Covering a molecule with small reduced density matrices: 6 electrons in 6 orbitals of 2-azetidinone with its C2–C3 bond stretched to 2.30 Å

2-azetidinone (C₃H₅NO, SMILES O=C1CCN1, with its heavy atoms numbered from the left), with its C2–C3 bond stretched from 1.53 to 2.30 Å. Bond lengths in Å: O–C2 1.18; C2–N 1.32. We keep 6 electrons in 6 localized RHF/6-31G orbitals, and freeze the other 32. Filled in the mean field: 1 = σ(C2–N), 2 = π(O–C2), 3 = σ(C2–C3). Empty: 4 = σ*(O–C2–C3), 5 = π*(O–C2–N), 6 = σ*(C2–N).

H = Σ h_pq E_pq + ½ Σ (pq|rs)(E_pq E_rs − δ_qr E_ps), where E_pq = a_p†a_q + b_p†b_q, and a and b annihilate up and down electrons. Our bounds are for this finite model, defined by these rounded integrals, with h_pq = h_qp, (pq|rs) = (qp|rs) = (rs|pq) and all others zero. Repulsion integrals under 10 were replaced by their mean field. All energies are in millihartree.
h11 = −3210, h22 = −2396, h33 = −2125, h44 = −2000, h55 = −2216, h66 = −1917, h13 = −160, h14 = 2, h16 = −168, h25 = 157, h34 = 409, h36 = −65, h46 = −20
(11|11) = 797, (11|22) = 330, (11|33) = 357, (11|44) = 380, (11|55) = 490, (11|66) = 712, (22|22) = 635, (22|33) = 273, (22|44) = 348, (22|55) = 481, (22|66) = 363, (33|33) = 468, (33|44) = 444, (33|55) = 349, (33|66) = 355, (44|44) = 466, (44|55) = 397, (44|66) = 391, (55|55) = 531, (55|66) = 506, (66|66) = 694
(13|13) = 15, (14|14) = 21, (15|15) = 26, (16|16) = 161, (25|25) = 126, (34|34) = 147, (35|35) = 20, (36|36) = 14, (45|45) = 21, (46|46) = 29, (56|56) = 35
(11|14) = 37, (11|16) = −35, (11|25) = −93, (11|34) = −111, (11|36) = 43, (11|46) = −32, (22|13) = 10, (22|16) = 59, (22|25) = 119, (22|34) = −93, (22|46) = 52, (33|13) = 25, (33|14) = −31, (33|16) = 42, (33|25) = −56, (33|34) = −15, (33|46) = −15, (44|13) = 21, (44|14) = −25, (44|16) = 56, (44|25) = −32, (44|34) = −36, (55|13) = 21, (55|16) = 61, (55|25) = −28, (55|34) = −126, (55|36) = 11, (55|46) = 17, (66|14) = 33, (66|16) = −20, (66|25) = −82, (66|34) = −120, (66|36) = 31, (66|46) = −16
(12|15) = −12, (12|56) = −13, (13|14) = −14, (13|16) = 21, (13|34) = −22, (14|16) = −21, (15|26) = −11, (15|35) = 13, (15|45) = −11, (15|56) = 20, (16|25) = −19, (16|34) = −39, (16|36) = −13, (16|46) = 29, (23|35) = −10, (23|45) = 10, (25|34) = 27, (25|46) = 20, (26|56) = −13, (34|46) = −15, (35|45) = −19, (35|56) = 12, (36|46) = −17

We want to raise a lower bound on the energy E of the lowest singlet by treating small clusters of orbitals exactly. Which clusters should they be, and how much does it matter that they agree where they overlap? The variational 2-RDM (two-electron reduced density matrix) lower bound, or bootstrap, is a semidefinite program. Its unknowns are the one- and two-body moments (expectation values), and it minimizes ⟨H⟩ under conditions that the true state meets. The moments that it finds, the minimizer, need not be those of any state. They can be taken real, and averaged over spin rotations and the changes of orbitals' signs that leave H unchanged. We start with the sum rules ⟨N⟩ = 6, ⟨E_pq N⟩ = 6⟨E_pq⟩ and ⟨S²⟩ = 0, and with ⟨O†O⟩ ≥ 0 for every O that removes two electrons (the P condition), adds two (Q) or moves one (G). At each step we try several further conditions, and keep the cheapest that gains at least two thirds as much as the best.

For orbital 1, say, α1 = a1†a1, β1 = b1†b1, α1′ = 1 − α1, n1 = E11, m1 = 2 − n1, S1 is its spin, and z1, s1 and d1 project on zero, single and double occupation. A configuration lists the number of electrons in each orbital. The upper bound comes from a truncated configuration-interaction (CI) trial state, here multireference CISD (up to two electrons moved from 222000 or 220200), at −9816.176. Its main configurations, with their weights rounded down, are 222000 92.9%, 220200 4.7%, 202020 1.2%, 022002 0.34%, 212010 0.17%, 211110 0.14%. We build several such states with the help of full CI, which is affordable here, and pick one with a small error. Full CI also guides the search, by showing how much is left to gain. Numbers are computed in floating point unless they are called proved. Proved bounds are rounded outwards. Unproved energies and gains can be off by 1 in their last digit, as we round them so that they add up. Working uses the printed numbers, an expectation value given without working uses the unrounded moments, and a 0 may be a small number rounded.

Step 1. P, Q and G give −9822.182, which leaves a gap of 6.006. We show a few of the moments, rounded, in units of 10⁻⁴. We mostly pick ones that differ a lot from the trial state's, or that a test below depends on.
moment | meaning | trial state | minimizer
d5 | π*(O–C2–N) doubly occupied | 142 | 193
m2n4 | holes in π(O–C2) times electrons in σ*(O–C2–C3) | 55 | 590
m3n5 | holes in σ(C2–C3) times electrons in π*(O–C2–N) | 65 | 616
n4n5 | electrons in σ*(O–C2–C3) times electrons in π*(O–C2–N) | 55 | 618
S2·S5 | spin correlation of π(O–C2) and π*(O–C2–N) | −25 | −32
E52² | a pair from π(O–C2) to π*(O–C2–N) | −2316 | −2592
E61² | a pair from σ(C2–N) to σ*(C2–N) | −1196 | −1370
Against the trial state, the minimizer changes the terms of H that move no electrons by +8.95. Among the others, it saves most on moving a pair from π(O–C2) to π*(O–C2–N) (−3.47), then a pair from σ(C2–N) to σ*(C2–N) (−2.80), then an electron from σ*(O–C2–C3) to σ*(C2–N) (−1.42).
With K = n4 + n5 + n6 electrons excited, ⟨K(K − 1)⟩/⟨K⟩ would be 1 for double excitations alone. It is 1.05 in the trial state and 1.91 in the minimizer, whose excitations come in larger bunches.

Erdahl's T1 condition is ⟨O†O + OO†⟩ ≥ 0 for any sum O of products of three annihilators. The three-body terms cancel. T2 is like T1, but for products of a creator followed by two annihilators. The negative eigenvalues of the whole T1 matrix, over spin orbitals, add up to −1671 in those units, with most weight on products of the orbitals 244 (11%), 335 (10%), 156 (9%) and 234 (8%). Those of T2 add up to −8604, led by 4†35 (9%), 3†24 (8%), 4†34 (3%) and 5†25 (3%).

To find the numbered tests, we scan thousands of simple inequalities at the minimizer, and pick a few that it breaks, favouring short ones with a large estimated gain.

(1) This tests the amplitude for moving a pair from σ(C2–C3) to σ*(O–C2–C3) with the T2 operators u = b4†a3a5, v = b4†a2a4 and w = b3†a4a5, writing (u,v) for ⟨u†v + vu†⟩.
(u,u) = ⟨α3β4′α5 + α3′β4α5′⟩ = ⟨½ n5 + ¼ m3n4 − ¼ m3n5 − ¼ n4n5 + ⅓ S3·S4 + ⅓ S3·S5 + ⅓ S4·S5⟩ = ½(423) + ¼(2078) − ¼(616) − ¼(618) + ⅓(−17) + ⅓(6) + ⅓(−2) ≈ 418
(v,v) = ⟨α2α4β4′ + α2′α4′β4⟩ = ⟨½ n4 − d4 + ⅔ S2·S4⟩ = ½(1059) − 518 + ⅔(6) = 15.5
(w,w) = ⟨β3′α4α5 + β3α4′α5′⟩ = ⟨1 − ½ m3 − ½ n4 − ½ n5 + ¼ m3n4 + ¼ m3n5 + ¼ n4n5 + ⅓ S3·S4 + ⅓ S3·S5 + ⅓ S4·S5⟩ = 10000 − ½(1057) − ½(1059) − ½(423) + ¼(2078) + ¼(616) + ¼(618) + ⅓(−17) + ⅓(6) + ⅓(−2) ≈ 9554
(u,v) = ⟨a3†a5†a4a2⟩ = ⟨⅙ E32E54 − ⅙ E52E34⟩ = ⅙(−235) − ⅙(345) ≈ −97
(u,w) = ⟨−a4†b4†b3a3⟩ = ⟨−½ E43²⟩ = −½(−4359) = 2179.5
(v,w) = ⟨a5†b4†b3a2⟩ = ⟨⅙ E42E53 + ⅓ E52E43⟩ = ⅙(301) + ⅓(−931) ≈ −260
For O = 10u + 5v − 2w, (O,O) = 100(418) + 25(15.5) + 4(9554) + 100(−97) − 40(2179.5) − 20(−260) = −11276.5, which is impossible. The trial state gives 10905.

(2) An odd number of electrons in π(O–C2) leaves a net spin. With Y = m2 − 1 and T = S2 + 2 S5, Y + 2Tz is odd, so its square is at least 1, and averaging over rotations gives 3Y² + 4T² ≥ 3.
⟨Y²⟩ = ⟨1 − m2 + 2 z2⟩ = 10000 − 415 + 2(180) = 9945
⟨T²⟩ = ⟨¾ s2 + 3 s5 + 4 S2·S5⟩ = ¾(54) + 3(37) + 4(−32) = 23.5
⟨3Y² + 4T² − 3⟩ = 3(9945) + 4(23.5) − 30000 = −71, which is impossible. The trial state gives 68.

We can ask that a few orbitals have a positive reduced density matrix, with only the electron numbers and spins that the other orbitals can complete. Its higher moments are new unknowns, shared with any other condition on those orbitals.
A condition's cost is its number of Lagrange multipliers: one for an equation or inequality, and r(r + 1)/2 for each spin block with r rows, which makes 2034 for P, Q and G. Its least eigenvalue is that of its matrix at the current minimizer, in the moments' units, with a row for each distinct product of operators. Its gain is the rise in the bound when we add it and solve again. A density matrix has a row for each allowed state. Higher moments are chosen to make the least eigenvalue as large as possible, even where kept conditions share them.
We rank the small sets of orbitals by an estimate of their gain, and try the leading ones and a few others. Once we have kept two sets of four orbitals, we rank only sets of three, and try a set of four only if a test points to it or it was a runner-up in the last step.
condition | cost | least eigenvalue | gain
density matrix of {2,5} | 15 | −1.0 | 0.061
density matrix of {1,5,6} | 105 | −0.90 | 0.269
density matrix of {2,3,4} | 105 | −12 | 0.806
density matrix of {2,4,5} | 105 | −6.3 | 0.738
density matrix of {3,4,5} | 105 | −12 | 0.930
density matrix of {2,3,4,5} | 860 | −5.4 | 1.755
density matrix of {3,4,5,6} | 860 | −4.9 | 1.544
We keep the density matrix of {2,3,4,5}, and the gap falls to 4.251.

T2′ extends T2 by letting each of its two squares add its own single annihilators, on any of the same orbitals, to O. Braces limit O to some orbitals. Doublet or quartet limits O to that spin. An independent density matrix keeps its higher moments to itself, which matters only if it has two or more orbitals in common with another. Three-positivity is ⟨O†O⟩ ≥ 0 for every O with terms of degree one and three, with the three-body moments as new unknowns.
How much of that density matrix was needed? Each of these follows from it, and is tried in its place.
condition | cost | least eigenvalue | gain | part of its gain
T1 on {2,3,4,5} | 220 | −109 | 1.070 | 61%
quartet T2 on {2,3,4,5} | 300 | −103 | 1.199 | 68%
density matrices of {2,3,4}, {2,3,5}, {2,4,5} and {3,4,5} | 420 | −12 | 1.195 | 68%
independent density matrices of {2,3,4}, {2,3,5}, {2,4,5} and {3,4,5} | 420 | – | 1.049 | 60%
T2′ on {2,3,4,5} | 2928 | −260 | 1.402 | 80%
T1 on {2,3,4,5} plus T2′ on {2,3,4,5} | 3148 | – | 1.402 | 80%
three-positivity on {2,3,4,5} | 5732 | −178 | 1.701 | 97%

Step 2.
moment | meaning | trial state | minimizer
d6 | σ*(C2–N) doubly occupied | 39 | 54
m1m2 | holes in σ(C2–N) times holes in π(O–C2) | 4 | 116
m1n5 | holes in σ(C2–N) times electrons in π*(O–C2–N) | 11 | 122
E61² | a pair from σ(C2–N) to σ*(C2–N) | −1196 | −1351
E21E65 | electrons from σ(C2–N) to π(O–C2) and from π*(O–C2–N) to σ*(C2–N) | 75 | 142
⟨K(K − 1)⟩/⟨K⟩ is 1.32, against 1.05 in the trial state.

(3) This tests the amplitude for moving two electrons from σ(C2–N) and π*(O–C2–N) to π(O–C2) and σ*(C2–N) with the T2 operators u = b6†a1a6 and v = b5†a2a6.
(u,u) = ⟨α1α6β6′ + α1′α6′β6⟩ = ⟨½ n6 − d6 + ⅔ S1·S6⟩ = ½(117) − 54 + ⅔(−5) ≈ 1.2
(v,v) = ⟨α2β5′α6 + α2′β5α6′⟩ = ⟨½ n6 + ¼ m2n5 − ¼ m2n6 − ¼ n5n6 + ⅓ S2·S5 + ⅓ S2·S6 + ⅓ S5·S6⟩ = ½(117) + ¼(689) − ¼(105) − ¼(98) + ⅓(−33) + ⅓(5) + ⅓(−3) ≈ 170
(u,v) = ⟨−a2†b6†b5a1⟩ = ⟨−⅓ E21E65 − ⅙ E61E25⟩ = −⅓(142) − ⅙(−48) ≈ −39
For O = 5u + v, (O,O) = 25(1.2) + 170 + 10(−39) = −190, which is impossible. The trial state gives 98.

(4) The spin of π(O–C2) can couple to σ*(C2–N) only while that holds one electron, and S2·S6 is −¾ in a singlet and ¼ in a triplet. So S2·S6 ≤ ¼ s6.
⟨¼ s6 − S2·S6⟩ = ¼(8) − 5 = −3, which is impossible. The trial state gives 3.5.

condition | cost | least eigenvalue | gain if independent | gain
density matrix of {2,6} | 15 | −1.6 | – | 0.009
density matrix of {1,3,4} | 105 | −1.1 | 0.218 | 0.248
density matrix of {1,3,6} | 105 | −0.67 | – | 0.240
density matrix of {2,4,6} | 105 | −1.4 | 0.116 | 0.138
density matrix of {3,4,6} | 105 | −1.1 | 0.194 | 0.239
density matrix of {1,2,5,6} | 860 | −0.73 | 1.136 | 1.138
density matrix of {1,3,4,6} | 860 | −0.60 | 1.462 | 1.494
We keep the density matrix of {1,3,4,6}, and the gap falls to 2.757.

Step 3.
moment | meaning | trial state | minimizer
d6 | σ*(C2–N) doubly occupied | 39 | 47
m1m2 | holes in σ(C2–N) times holes in π(O–C2) | 4 | 137
m1n5 | holes in σ(C2–N) times electrons in π*(O–C2–N) | 11 | 143
E61² | a pair from σ(C2–N) to σ*(C2–N) | −1196 | −1304
E64n5 | an electron from σ*(O–C2–C3) to σ*(C2–N), times electrons in π*(O–C2–N) | 1 | 84
⟨K(K − 1)⟩/⟨K⟩ is 1.28, against 1.05 in the trial state.

The negative eigenvalues of T1 add up to −690, led by 156 (16%), 234 (14%), 145 (9%) and 236 (9%). Those of T2 add up to −3032, led by 2†15 (5%), 5†26 (5%), 2†16 (4%) and 5†25 (4%).

(5) This tests the amplitude for moving an electron from σ*(O–C2–C3) to σ*(C2–N) with the T2 operators u = b6†a5a6 and v = b6†a4a5.
(u,u) = ⟨α5α6β6′ + α5′α6′β6⟩ = ⟨½ n6 − d6 + ⅔ S5·S6⟩ = ½(110) − 47 + ⅔(−7) ≈ 3.3
(v,v) = ⟨α4α5β6′ + α4′α5′β6⟩ = ⟨½ n6 + ¼ n4n5 − ¼ n4n6 − ¼ n5n6 + ⅓ S4·S5 + ⅓ S4·S6 + ⅓ S5·S6⟩ = ½(110) + ¼(97) − ¼(35) − ¼(129) + ⅓(−5) + ⅓(−1) + ⅓(−7) ≈ 34
(u,v) = ⟨−a6†a4α5 + a6†a4β6⟩ = ⟨½ E64n6 − ⅙ E64n5 + ⅙ E54E65⟩ = ½(−10) − ⅙(84) + ⅙(−39) = −25.5
For O = 2u + v, (O,O) = 4(3.3) + 34 + 4(−25.5) ≈ −55, which is impossible. The trial state gives 52.

condition | cost | least eigenvalue | gain if independent | gain
density matrix of {1,2,5} | 105 | −2.2 | 0.238 | 0.239
density matrix of {2,3,6} | 105 | −0.37 | 0.016 | 0.017
density matrix of {2,4,6} | 105 | −2.1 | 0.228 | 0.241
density matrix of {4,5,6} | 105 | −2.0 | 0.215 | 0.228
density matrix of {1,2,5,6} | 860 | −1.2 | 1.078 | 1.153
The last addition has raised the gain of the density matrix of {2,4,6} from 0.138 to 0.241. We keep the density matrix of {1,2,5,6}, and the gap falls to 1.604.

In one more step we solve with 5 conditions, but the one that we would keep narrows the gap by only 1%. We stop without it.

These three additions cost 2580. Leaving out each addition in turn would lose 2.040, 1.509 and 1.153. For comparison, P, Q and G would leave 3.367 with the density matrices of all triples at a cost of 2100, or 1.541 with all of T1 at a cost of 2695, or 0.547 with all of T2′ at a cost of 30201.

For the conditions that we kept, the Lagrange multipliers write H as a constant plus terms with nonnegative expectation values (a sum-of-squares certificate, too long to print). Rounding them and the trial state, checking in exact arithmetic and rounding the result outwards proves −9817.781 ≤ E ≤ −9816.176.
Evaluating the certificate in the trial state shows where the remaining gap is, rounded so as to add up: 0.109 in P, 0.127 in Q, 0.645 in G, 0.210 in the density matrix of {2,3,4,5}, 0.175 in the density matrix of {1,3,4,6} and 0.338 in the density matrix of {1,2,5,6}. Full CI gives −9816.616, so 0.440 of the gap is the trial state's own error.